He⁺ in a spherical cavity with a Neumann wall: local-energy bounds

In atomic units, H = −½∇² − 2/r acts in the 3D continuum region r < 1.5, with ∂ψ/∂r = 0 at r = 1.5. Bound E, the lowest level with ℓ = 0, from both sides. Levels are counted within that sector.

Bounds are rounded outwards (lower ones down, upper ones up). Gaps come from the printed numbers.

Put r = 1.5x and write the radial function as f(x). On 0 < x < 1,
  Hf = [−2x f″ − 4f′ − 12f]/(9x).
The boundary condition is f′(1) = 0. If f > 0 inside, E lies between the extremes of the local energy e = Hf/f (Barta). For e to stay finite, f needs f′(0) = −3f(0) (the cusp).

For f = a₀ + a₁x + a₂x² that means 3a₀ + a₁ = 0 and a₁ + 2a₂ = 0, so f = 2 − 6x + 3x². It has a zero between 0 and 1/2, since f(1/2) = −1/4, and gives no bound.

Degree 4 allows:
  f = 7 − 21x + 30x² − 21x³ + 6x⁴,
  f′ = −21 + 60x − 63x² + 24x³,
  f″ = 60 − 126x + 72x²,
  9x·Hf = −108x + 144x² + 12x³ − 72x⁴,
  e = (−36 + 48x + 4x² − 24x³)/(21 − 63x + 90x² − 63x³ + 18x⁴).
Expand both polynomials in x^j(1 − x)^(4 − j):
j | numerator | denominator | ratio
0 | −36 | 21 | −1.71
1 | −96 | 21 | −4.57
2 | −68 | 27 | −2.52
3 | −16 | 12 | −1.33
4 | −8 | 3 | −2.67
The denominators are positive, so f has no other zero and e is a weighted mean of the ratios. Rows 1 and 3, rounded outwards, prove −4.58 ≤ E ≤ −1.33. Subdivision sharpens that to −2.69 ≤ E ≤ −1.71, with e least near x = 0.45.

Degree 7 does better:
  f = 14 − 42x + 68x² − 73x³ + 58x⁴ − 33x⁵ + 12x⁶ − 2x⁷,
  f′ = −42 + 136x − 219x² + 232x³ − 165x⁴ + 72x⁵ − 14x⁶,
  f″ = 136 − 438x + 696x² − 660x³ + 360x⁴ − 84x⁵,
  9x·Hf = −312x + 936x² − 1444x³ + 1284x⁴ − 612x⁵ + 80x⁶ + 24x⁷,
  e = (−312 + 936x − 1444x² + 1284x³ − 612x⁴ + 80x⁵ + 24x⁶)/(126 − 378x + 612x² − 657x³ + 522x⁴ − 297x⁵ + 108x⁶ − 18x⁷).
Expand both polynomials in x^j(1 − x)^(7 − j):
j | numerator | denominator | ratio
0 | −312 | 126 | −2.476
1 | −1248 | 504 | −2.476
2 | −2380 | 990 | −2.404
3 | −2816 | 1143 | −2.464
4 | −2116 | 864 | −2.449
5 | −1004 | 423 | −2.374
6 | −304 | 126 | −2.413
7 | −44 | 18 | −2.444
Rows 0 and 5, rounded outwards, prove −2.477 ≤ E ≤ −2.373. Subdivision sharpens that to −2.477 ≤ E ≤ −2.415, with e least at x = 0.

The next level in the sector is Δ ≈ 2.84 higher. Polynomials fitted to flatten e about a numerical solution's energy, checked exactly, give:
degree | lower | upper | gap/Δ | seconds
4 | −2.79 | −1.97 | 0.29 | 0.007
6 | −2.449 | −2.424 | 0.0088 | 0.01
8 | −2.43696 | −2.43660 | 1.3e-4 | 0.01
10 | −2.4367866 | −2.4367835 | 1.1e-6 | 0.02
13 | −2.4367850694 | −2.4367850681 | 4.6e-10 | 0.03

At E ≈ −2.437 the eigenfunction's series begins 1 − 3x + 4.83x² − 5.16x³ + 4.19x⁴ − 2.72x⁵, and f/14 begins 1 − 3x + 4.86x² − 5.21x³ + 4.14x⁴ − 2.36x⁵. The printed f of degree 7 has ⟨r⟩ ≈ 0.8578, against 0.8542 for the eigenfunction (both uncertified). Its bounds are 0.022 Δ apart, while its mean energy is only 2.3e-5 Δ above E (from unrounded values).

Local-energy bounds on the lowest level at four values of ℓ:
ℓ | lower | upper
0 | −2.4368 | −2.4367
1 | −0.8318 | −0.8317
2 | 0.8144 | 0.8145
3 | 2.9225 | 2.9226
So E lies below every level of ℓ = 1, 2 and 3.